Four spins coupled to two boson modes

X and Z are Pauli matrices, a string is a product of them, and a₁ and a₂ annihilate bosons. Enclose the lowest eigenvalue E₀ of
  (a) H = −Z₁Z₂ − X₁ − X₂ − 4X₃ − 3X₄ + 2a₁†a₁ + (a₁ + a₁†)(2Z₁ + 2Z₂ + 2Z₃ + Z₄) + 2a₂†a₂ + (a₂ + a₂†)(Z₃ + 2Z₄)
  (b) H = Z₁Z₂ − 2X₁ − X₂ − X₃ − X₄ + a₁†a₁ + (a₁ + a₁†)(2Z₁ + Z₂ + Z₃ + 2Z₄) + 2a₂†a₂ + (a₂ + a₂†)(2Z₃ − Z₄)
  (c) H = −Z₁Z₂ − X₁ − 2X₂ − 2X₃ − 2X₄ + 2a₁†a₁ + (a₁ + a₁†)(2Z₁ + Z₂ + Z₃ + 2Z₄) + a₂†a₂ + (a₂ + a₂†)(2Z₃ + Z₄)
  (d) H = Z₁Z₂ − X₁ − 2X₂ − 2X₃ − 2X₄ + 2a₁†a₁ + (a₁ + a₁†)(2Z₁ + Z₂ + Z₃ + Z₄) + 4a₂†a₂ + (a₂ + a₂†)(Z₃ + Z₄)

Bounds are rounded outwards (lower ones down, upper ones up). Percentages come from the rounded numbers as printed.

(a) A mode of frequency ω that couples to a spin operator Q has ωa†a + (a + a†)Q = ω(a + Q/ω)†(a + Q/ω) − Q²/ω. The first term is nonnegative, and is dropped. Here Q²/ω is
  (2Z₁ + 2Z₂ + 2Z₃ + Z₄)²/2 = 13/2 + 4Z₁Z₂ + 4Z₁Z₃ + 2Z₁Z₄ + 4Z₂Z₃ + 2Z₂Z₄ + 2Z₃Z₄, for a₁
  (Z₃ + 2Z₄)²/2 = 5/2 + 2Z₃Z₄, for a₂
so H ≥ −9 + K, with K = −5Z₁Z₂ − X₁ − X₂ − 4X₃ − 3X₄ − 4Z₁Z₃ − 2Z₁Z₄ − 4Z₂Z₃ − 2Z₂Z₄ − 4Z₃Z₄. On any set of mutually anticommuting strings P, Σ⟨P⟩² ≤ 1, because the operator Σ⟨P⟩P has the mean Σ⟨P⟩² and squares to that same number. These inequalities can be added with weights. The weighted sets
  4 × {Z₁Z₂, X₁}
  4 × {Z₁Z₂, X₂}
  6 × {X₃, Z₁Z₃}
  6 × {X₃, Z₂Z₃}
  3 × {X₄, Z₁Z₄}
  3 × {X₄, Z₂Z₄}
  2 × {X₃, Z₃Z₄}
  4 × {X₄, Z₃Z₄}
add up to 8⟨Z₁Z₂⟩² + 4⟨X₁⟩² + 4⟨X₂⟩² + 14⟨X₃⟩² + 10⟨X₄⟩² + 6⟨Z₁Z₃⟩² + 3⟨Z₁Z₄⟩² + 6⟨Z₂Z₃⟩² + 3⟨Z₂Z₄⟩² + 6⟨Z₃Z₄⟩² ≤ 32. By Cauchy–Schwarz, with each squared coupling divided by its coefficient in that sum,
  ⟨K⟩² ≤ 32·(25/8 + 1/4 + 1/4 + 16/14 + 9/10 + 16/6 + 4/3 + 16/6 + 4/3 + 16/6) = 54884/105,
so E₀ ≥ −31.8628.

For an upper bound, give the spins (⟨Z⟩, ⟨X⟩) = (1, 0), (1, 0), (0.96, 0.28), (0.96, 0.28), so that ⟨Q⟩ is 6.88 for a₁ and 2.88 for a₂. A coherent state with a = −⟨Q⟩/ω adds −⟨Q⟩²/ω, and ⟨H⟩ = −1 − 4·0.28 − 3·0.28 − 0.5·47.3344 − 0.5·8.2944 = −30.7744.

Hence −31.8628 ≤ E₀ ≤ −30.7744, a gap of 3.5% of the trial energy's depth below the mean over all spin states with no bosons (at 0).

(b) Here Q²/ω is
  (2Z₁ + Z₂ + Z₃ + 2Z₄)²/1 = 10 + 4Z₁Z₂ + 4Z₁Z₃ + 8Z₁Z₄ + 2Z₂Z₃ + 4Z₂Z₄ + 4Z₃Z₄, for a₁
  (2Z₃ − Z₄)²/2 = 5/2 − 2Z₃Z₄, for a₂
so H ≥ −25/2 + K, with K = −3Z₁Z₂ − 2X₁ − X₂ − X₃ − X₄ − 4Z₁Z₃ − 8Z₁Z₄ − 2Z₂Z₃ − 4Z₂Z₄ − 2Z₃Z₄. The weighted sets
  5 × {Z₁Z₂, X₁}
  4 × {X₁, Z₁Z₃}
  2 × {X₃, Z₁Z₃}
  1 × {X₂, Z₂Z₃}
  2 × {X₃, Z₂Z₃}
  5 × {X₁, Z₁Z₄}
  7 × {X₄, Z₁Z₄}
  6 × {X₂, Z₂Z₄}
  3 × {X₃, Z₃Z₄}
add up to 5⟨Z₁Z₂⟩² + 14⟨X₁⟩² + 7⟨X₂⟩² + 7⟨X₃⟩² + 7⟨X₄⟩² + 6⟨Z₁Z₃⟩² + 12⟨Z₁Z₄⟩² + 3⟨Z₂Z₃⟩² + 6⟨Z₂Z₄⟩² + 3⟨Z₃Z₄⟩² ≤ 35. By Cauchy–Schwarz,
  ⟨K⟩² ≤ 35·(9/5 + 4/14 + 1/7 + 1/7 + 1/7 + 16/6 + 64/12 + 4/3 + 16/6 + 4/3) = 1664/3,
so E₀ ≥ −25/2 − 8√78/3 ≥ −36.0514.

For an upper bound, give the spins (⟨Z⟩, ⟨X⟩) = (−1, 0), (−1, 0), (−1, 0), (−1, 0), so that ⟨Q⟩ is −6 for a₁ and −1 for a₂. Then ⟨H⟩ = (−1)·(−1) − 36 − 0.5 = −35.5.

Hence −36.0514 ≤ E₀ ≤ −35.5, a gap of 1.6% of the trial energy's depth below the mean over all spin states with no bosons (at 0).

(c) Here Q²/ω is
  (2Z₁ + Z₂ + Z₃ + 2Z₄)²/2 = 5 + 2Z₁Z₂ + 2Z₁Z₃ + 4Z₁Z₄ + Z₂Z₃ + 2Z₂Z₄ + 2Z₃Z₄, for a₁
  (2Z₃ + Z₄)²/1 = 5 + 4Z₃Z₄, for a₂
so H ≥ −10 + K, with K = −3Z₁Z₂ − X₁ − 2X₂ − 2X₃ − 2X₄ − 2Z₁Z₃ − 4Z₁Z₄ − Z₂Z₃ − 2Z₂Z₄ − 6Z₃Z₄. The weighted sets
  1 × {Z₁Z₂, X₁}
  2 × {Z₁Z₂, X₂}
  2 × {X₁, Z₁Z₃}
  1 × {X₂, Z₂Z₃}
  4 × {X₄, Z₁Z₄}
  2 × {X₂, Z₂Z₄}
  5 × {X₃, Z₃Z₄}
  1 × {X₄, Z₃Z₄}
add up to 3⟨Z₁Z₂⟩² + 3⟨X₁⟩² + 5⟨X₂⟩² + 5⟨X₃⟩² + 5⟨X₄⟩² + 2⟨Z₁Z₃⟩² + 4⟨Z₁Z₄⟩² + ⟨Z₂Z₃⟩² + 2⟨Z₂Z₄⟩² + 6⟨Z₃Z₄⟩² ≤ 18. By Cauchy–Schwarz,
  ⟨K⟩² ≤ 18·(9/3 + 1/3 + 4/5 + 4/5 + 4/5 + 4/2 + 16/4 + 1 + 4/2 + 36/6) = 1866/5,
so E₀ ≥ −29.3184.

For an upper bound, give the spins (⟨Z⟩, ⟨X⟩) = (1, 0), (0.96, 0.28), (1, 0), (1, 0), so that ⟨Q⟩ is 5.96 for a₁ and 3 for a₂. Then ⟨H⟩ = −0.96 − 2·0.28 − 0.5·35.5216 − 9 = −28.2808.

Hence −29.3184 ≤ E₀ ≤ −28.2808, a gap of 3.7% of the trial energy's depth below the mean over all spin states with no bosons (at 0).

(d) Here Q²/ω is
  (2Z₁ + Z₂ + Z₃ + Z₄)²/2 = 7/2 + 2Z₁Z₂ + 2Z₁Z₃ + 2Z₁Z₄ + Z₂Z₃ + Z₂Z₄ + Z₃Z₄, for a₁
  (Z₃ + Z₄)²/4 = 1/2 + (1/2)Z₃Z₄, for a₂
so H ≥ −4 + K, with K = −Z₁Z₂ − X₁ − 2X₂ − 2X₃ − 2X₄ − 2Z₁Z₃ − 2Z₁Z₄ − Z₂Z₃ − Z₂Z₄ − (3/2)Z₃Z₄. The weighted sets
  1 × {Z₁Z₂, X₁}
  1 × {Z₁Z₂, X₂}
  1 × {X₁, Z₁Z₃}
  3 × {X₃, Z₁Z₃}
  2 × {X₂, Z₂Z₃}
  4 × {X₄, Z₁Z₄}
  2 × {X₂, Z₂Z₄}
  2 × {X₃, Z₃Z₄}
  1 × {X₄, Z₃Z₄}
add up to 2⟨Z₁Z₂⟩² + 2⟨X₁⟩² + 5⟨X₂⟩² + 5⟨X₃⟩² + 5⟨X₄⟩² + 4⟨Z₁Z₃⟩² + 4⟨Z₁Z₄⟩² + 2⟨Z₂Z₃⟩² + 2⟨Z₂Z₄⟩² + 3⟨Z₃Z₄⟩² ≤ 17. By Cauchy–Schwarz,
  ⟨K⟩² ≤ 17·(1/2 + 1/2 + 4/5 + 4/5 + 4/5 + 4/4 + 4/4 + 1/2 + 1/2 + (9/4)/3) = 2431/20,
so E₀ ≥ −15.0250.

For an upper bound, give the spins (⟨Z⟩, ⟨X⟩) = (1, 0), (0.8, 0.6), (0.96, 0.28), (0.96, 0.28), so that ⟨Q⟩ is 4.72 for a₁ and 1.92 for a₂. Then ⟨H⟩ = 0.8 − 2·0.6 − 2·0.28 − 2·0.28 − 0.5·22.2784 − 0.25·3.6864 = −13.5808.

Hence −15.0250 ≤ E₀ ≤ −13.5808, a gap of 11% of the trial energy's depth below the mean over all spin states with no bosons (at 0).